Spin-polarized electrons in the n = 2 Landau level at ν = 1/2 with Coulomb repulsion: bounds in the thermodynamic limit

Spin-polarized electrons are restricted to the n = 2 Landau level of the infinite plane, at filling ν = 1/2. In units of the magnetic length ℓ and e²/ℓ, the potential's Fourier transform is 2πf(q)/q with f = 1, the level's form factor is F(q) exp(−q²/4) with F = 1 − q² + (1/8) q⁴, and a uniform background cancels the q = 0 term. Bound e, the least energy per particle of a translation-invariant state.

Bounds are rounded outwards (lower ones down, upper ones up). Gaps come from the printed numbers.

A full level has the exchange energy −X, with X = ½∫ f F² exp(−q²/2) dq ≈ 0.40146 (rounded up), and uniform Hartree–Fock has e₀ = −νX ≈ −0.2007. Fourier components b_G of the local filling add Σ b_G² U(G)/(2ν), where U is the direct minus the exchange potential. These periodic states (the crystals are triangular), averaged over translations, bound e from above. Each shows its first shells with |b_G| > 0.002, with U at the unrounded G, and r collects the other shells and the rounding.
Stripes of wave number 1, G ≈ 1.00, 3.00, 5.00: e₀ + 1·[2·0.318²·(−0.472) + 2·0.106²·(−0.343) + 2·0.064²·(−0.234) + r] ≤ −0.3070, with r ≈ −0.00124.
Electron crystal, G ≈ 1.90, 3.30, 5.04: e₀ + 1·[6·0.199²·(−0.357) + 6·0.043²·(−0.332) + 12·0.005²·(−0.231) + r] ≤ −0.289, with r ≈ −0.0004.
Two-electron bubbles, G ≈ 1.35, 2.33, 2.69: e₀ + 1·[6·0.173²·(−0.409) + 6·0.045²·(−0.370) + 6·0.068²·(−0.358) + r] ≤ −0.298, with r ≈ −0.01.
Three-electron bubbles, G ≈ 1.10, 1.90, 2.20: e₀ + 1·[6·0.169²·(−0.467) + 6·0.053²·(−0.357) + 6·0.066²·(−0.368) + r] ≤ −0.3068, with r ≈ −0.0105.

The pair projector on relative angular momentum m has the Fourier transform 4π L_m(q²) exp(−q²/2), with Laguerre's L_m. A positive-definite interaction costs at least its Hartree energy less its self-energy, which for that projector is ν − (−1)^m per particle. Pairs with even m don't occur, so their energies can be changed freely, and the others can be lowered. So add any pair energies w_m with w_m ≤ 0 for odd m and P(q) = f F² + 2q Σ w_m L_m(q²) ≥ 0 for q ≥ 0. Then e ≥ −X − (1/2) Σ_even w_m + (3/2) Σ_odd w_m.
With w₀, …, w₆ = −0.0506, 0, −0.034, 0, −0.0491, −0.0026, 0.0021, Σ w_m L_m(x) = −0.1342 + 0.2648 x − 0.3231 x²/2! + 0.1804 x³/3! − 0.0306 x⁴/4! − 0.01 x⁵/5! + 0.0021 x⁶/6!, at x = q². An exact root count shows P ≥ 0, with local minima of 0.00013 at q ≈ 1.08, 0.0026 at q ≈ 2.64 and 0.11 at q ≈ 4.02. So e ≥ −0.40146 + (−1/2)·(−0.1316) + (3/2)·(−0.0026) ≥ −0.3396.

The table gives the best such bound, with w_m to six places, as more m are used, so its rows are separate certificates that can beat the more coarsely rounded working above. It also describes the dual optimum (uncertified): the rings where P = 0, which carry all its structure factor, and its pairs per particle in each channel, which would be 1 without correlations.
m ≤ | e ≥ | gap | first rings, q | pairs, m = 1, 3, … | time
0 | −0.4015 | 89% | – | – | 20 ms
2 | −0.4015 | 89% | – | – | 0.1 s
4 | −0.4015 | 89% | – | – | 0.2 s
6 | −0.3395 | 31% | 1.08, 2.64, 4.04 | 1.07, 0.41, 0 | 0.3 s
8 | −0.3395 | 31% | 1.08, 2.64, 4.04 | 1.07, 0.41, 0, 3.02 | 0.3 s
12 | −0.3392 | 30% | 1.08, 2.61, 3.99 | 1.05, 0.44, 0, 2.73 | 0.3 s
20 | −0.3392 | 30% | 1.08, 2.61, 3.96 | 1.06, 0.44, 0, 2.71 | 0.6 s
32 | −0.3391 | 30% | 1.08, 2.60, 3.92 | 1.06, 0.45, 0, 2.62 | 1 s
So −0.3391 ≤ e ≤ −0.3070, with the lower bound from the row m ≤ 32, whose own certificate isn't printed. Gaps are shares of e₀ − (−0.3070) = 0.1063, and include the trial state's error.

Other fillings, with m ≤ 20:
ν | e ≥ | e ≤ | best state tried
1/6 | −0.2639 | −0.2460 | electron crystal
1/4 | −0.2881 | −0.2639 | two-electron bubbles
1/3 | −0.3088 | −0.2807 | two-electron bubbles
2/5 | −0.3241 | −0.2914 | three-electron bubbles